Weighted clusters for the spin-1/2 ring-exchange model on the line graph of the quartz net, J = (0.5, 0.8, 1), K = 0.5

Spins 1/2 sit on the infinite line graph of the quartz net (a site on each of its bonds, with two sites joined if those bonds meet). Its 3D cell has six sites (A1 to A6), and A6(1,0,1) is A6 shifted by (1,0,1) cells. Each cell's 18 bonds form three symmetry classes:
class 1, J₁ = 0.5: A1–A5, A1–A6(1,0,1), A2–A3, A2–A4, A3–A4(0,0,−1), A5–A6(1,0,0) (making chains)
class 2, J₂ = 0.8: A1–A4, A1–A4(1,1,0), A2–A5, A2–A5(−1,0,0), A3–A6, A3–A6(0,−1,0) (making chains)
class 3, J₃ = 1: A1–A2, A1–A3(1,1,1), A2–A6, A3–A5(−1,0,0), A4–A5, A4–A6(0,−1,1) (making chains)
H = Σ J Sᵢ·Sⱼ + K Σ R counts each bond once, with K = 0.5 and ħ = 1. Each cell has a term R on the rings A1–A2–A5–A4, A1–A3(1,1,1)–A6(1,0,1)–A4(1,1,0) and A2–A5(−1,0,0)–A3–A6. It is the cyclic permutation of the four spins plus its inverse. Bound the ground-state energy per site, e.

Bounds are rounded outwards (lower ones down, upper ones up). Unless stated otherwise, gaps and percentages come from the printed numbers.

Let c₁, c₂, c₃ be the means of ⟨S·S⟩ over each class and r that of ⟨R⟩ over the rings. Then e = 0.5 c₁ + 0.8 c₂ + c₃ + 0.25 r. One bond has S·S = −3/4, 1/4 at total spin 0, 1, with levels −0.375, 0.125 in class 1; −0.6, 0.2 in class 2; −0.75, 0.25 in class 3. R lies between −2 and 2. Term by term, e ≥ −0.375 − 0.6 − 0.75 − (1/2) × 1 = −2.2250.

Any state bounds e from above. These repeat a unit along the given cell vectors, perhaps with commuting or disjoint gates on top, so that interval arithmetic can evaluate them on the infinite lattice.
optimized unit | repeated by | e ≤
six unentangled spins | (1,0,0) (0,1,0) (0,0,1) | −0.325 + 10⁻⁶
one 12-site cluster | (1,2,0) (1,0,0) (0,0,1) | −0.4966
one 12-site cluster joined by three 4-site gates | (1,0,0) (0,1,0) (0,0,2) | −0.5514

For Anderson's cluster bound, spread one cell's total couplings, 3 for c₁, 4.8 for c₂, 6 for c₃ and 1.5 for r, over the matching terms in a cluster, to make an operator W. Averaged over its symmetry copies, ⟨W⟩ = 6e in the ground state, so e ≥ λ/6 for its lowest eigenvalue λ. The weights can be tuned, and other terms added with weights that cancel over equivalent places, since neither changes that average. These are six of 48 clusters tried with tuned weights, each the best trade-off of bound and simplicity in its size range, except IV, picked as a weaker contrast:
I, a triangle with three of its ten neighbours: A1, A2, A4, A5, A3(0,0,1), A6(0,−1,1)
II, a triangle with five of its ten neighbours: A1, A2, A4, A5, A3(0,0,1), A1(−1,−1,0), A6(0,−1,1), A6
III, a class-1 bond with its eight neighbours: A1, A5, A6(1,0,0), A6(1,0,1), A2(1,0,0), A4(1,1,0), A3(1,0,0), A3(1,1,1), A2, A4
IV, a hexagon with four of its twelve neighbours: A1, A4, A3(0,0,1), A2(0,0,1), A5(0,0,1), A6(1,0,1), A2, A5, A1(0,0,1), A4(0,0,1)
V, A1 with its six neighbours and six further sites: A1, A5, A6(1,0,1), A4, A4(1,1,0), A2, A3(1,1,1), A5(0,0,1), A6(1,0,0), A2(1,0,0), A3(1,0,1), A3(1,0,0), A2(1,0,1)
VI, a tetrahedron with its twelve neighbours: A1, A2, A4, A5, A3, A3(0,0,1), A6(1,0,0), A6(1,0,1), A2(1,0,0), A5(−1,0,0), A1(−1,−1,0), A4(1,1,0), A6, A3(1,0,0), A6(0,−1,1), A3(1,1,1)

The table has certified lower bounds on e, with the number of free weights in brackets. The gap is from a row's best bound to the best trial state's energy, relative to 0.6139, that state's depth below the infinite-temperature energy 0.0625.
cluster | sites | bonds by class | equal weights | tuned weights | added pair terms | added four-site terms | gap | seconds
I | 6 | 3+3+3 | −0.9623 | −0.8481 (6) | −0.8481 (7) | −0.8481 (13) | 48% | <0.1
II | 8 | 4+4+5 | −0.8028 | −0.7110 (11) | −0.7075 (17) | −0.7027 (83) | 25% | 0.3
III | 10 | 6+6+6 | −0.7370 | −0.6888 (8) | −0.6866 (11) | −0.6848 (59) | 22% | 0.6
IV | 10 | 8+4+4 | −0.9456 | −0.8512 (2) | −0.8461 (3) | none free | 48% | 0.2
V | 13 | 8+8+8 | −0.7139 | −0.6733 (10) | −0.6710 (26) | not run | 19% | 3
VI | 16 | 10+10+10 | −0.7493 | −0.6724 (7) | −0.6714 (10) | not run | 20% | 23
On V, tuned weights close 25% of the gap from −0.7139 and added pair terms 1.4%. The 8 sites of II beat the 10 of IV by 0.1434.

Number the sites of V from 1 to 13. Each row's terms share its weight evenly.
for | terms | equal weight | mean in a ground state of that W | tuned weight
c₁ | 1–2, 1–3 | 0.75 | −0.210 | 1.3
c₁ | 2–9, 3–8 | 0.75 | 0.042 | 0.46
c₁ | 4–6, 5–7 | 0.75 | −0.352 | 0.94
c₁ | 10–12, 11–13 | 0.75 | 0.073 | 0.3
c₂ | 1–4, 1–5 | 1.2 | 0.008 | 1.94
c₂ | 2–6, 3–7 | 1.2 | 0.045 | 1.73
c₂ | 2–10, 3–11 | 1.2 | −0.068 | 0.86
c₂ | 8–13, 9–12 | 1.2 | −0.193 | 0.27
c₃ | 1–6, 1–7 | 1.5 | −0.188 | 2.26
c₃ | 2–4, 3–5 | 1.5 | −0.283 | 2.01
c₃ | 2–12, 3–13 | 1.5 | −0.111 | 1.38
c₃ | 8–11, 9–10 | 1.5 | −0.470 | 0.35
r | 1–6–2–4, 1–7–3–5 | 0.75 | −1.272 | 1.08
r | 10–2–12–9, 13–8–11–3 | 0.75 | −1.555 | 0.42
Equal weights let c₃ be −0.470 on 8–11 but −0.111 on the equivalent 2–12. Tuning gives these two terms the weights 0.18 and 0.69, and both means become −0.265 in a mixture of the tuned W's lowest states. For total Sᶻ = 1/2, 3/2, 5/2, 7/2, 9/2, W's lowest levels are −4.0410, −4.0410, −4.0082, −3.8854, −2.7288, and no other sector goes below the least of them. With these rounded weights, interval Cholesky factorization proves W ≥ −4.0410, so e ≥ −0.6735. The table's −0.6733 comes from a separate certificate, with the weights tuned to seven decimals.

That optimum still tells apart operators that the lattice makes equivalent. Added terms equalize the sets (a), (b) and (c) in turn, each the best of up to four tried, using six of the 16 further free weights.
set | added terms | mean just before its turn | weight
(a) | S·S on 1–12, 1–13 | −0.025 | 0.04
(a) | S·S on 2–7, 3–6 | −0.036 | 0.07
(a) | S·S on 4–9, 5–8 | −0.190 | −0.11
(b) | S·S on 2–13, 3–12 | −0.011 | 0.05
(b) | S·S on 6–8, 7–9 | −0.126 | −0.06
(b) | S·S on 8–10, 9–11 | 0.051 | 0.01
(c) | S·S on 1–8, 1–9 | −0.003 | −0.05
(c) | S·S on 2–3 | 0.030 | 0.05
(c) | S·S on 10–11 | −0.037 | 0
The 14 earlier weights are now 1.33, 0.46, 0.89, 0.32, 1.93, 1.6, 0.95, 0.32, 2.23, 1.98, 1.39, 0.4, 1.07, 0.43. With this rounding, W ≥ −4.0285, so e ≥ −0.6715, a gain of 0.002. With unrounded weights, the three steps bring 66.1%, 26.4% and 7.5% of the gain. The table's −0.6710 comes from a separate certificate, with all 26 free weights tuned to seven decimals.

The best lower bound is the table's entry for V with added pair terms, whose certificate isn't printed. So −0.6710 ≤ e ≤ −0.5514, which is 0.2264 to 0.3460 below the unentangled state's −0.325. Diagonalizing 18 sites with periods (1,1,−1) (1,0,1) (0,1,1) gives an uncertified −0.6002.
uncertified mean | optimum of cluster V | best trial state | difference × coefficient in e
c₁ | 0.0087 | 0.0469 | 0.0191
c₂ | −0.1208 | −0.0515 | 0.0554
c₃ | −0.2518 | −0.3414 | −0.0896
r | −1.3074 | −0.7689 | 0.1346
The last column adds up to 0.1195, which differs from cluster V's gap of 0.1196 owing to rounding.

Retuning cluster V, without added terms, at other values of K gives these bounds, beside its uncertified means:
K | e ≥ | c₁ | c₂ | c₃ | r
−0.1 | −0.5776 | 0.15 | −0.27 | −0.40 | 0.68
0.1 | −0.5287 | 0.14 | −0.21 | −0.44 | 0.21
0.3 | −0.5578 | 0.04 | −0.09 | −0.37 | −0.88
0.7 | −0.8073 | 0.01 | −0.13 | −0.23 | −1.37
0.9 | −0.9454 | 0.02 | −0.14 | −0.21 | −1.39
1.3 | −1.2262 | 0.02 | −0.15 | −0.20 | −1.41
Used as a trial state at another K, the original ground state has energy e + (0.5 r)(K − 0.5), which can't be below that row's bound. Since e ≤ −0.5514, K = 1.3 gives r ≥ (−1.2262 + 0.5514)/0.4 ≥ −1.687 and K = 0.1 gives r ≤ (−0.5287 + 0.5514)/(−0.2) ≤ −0.113.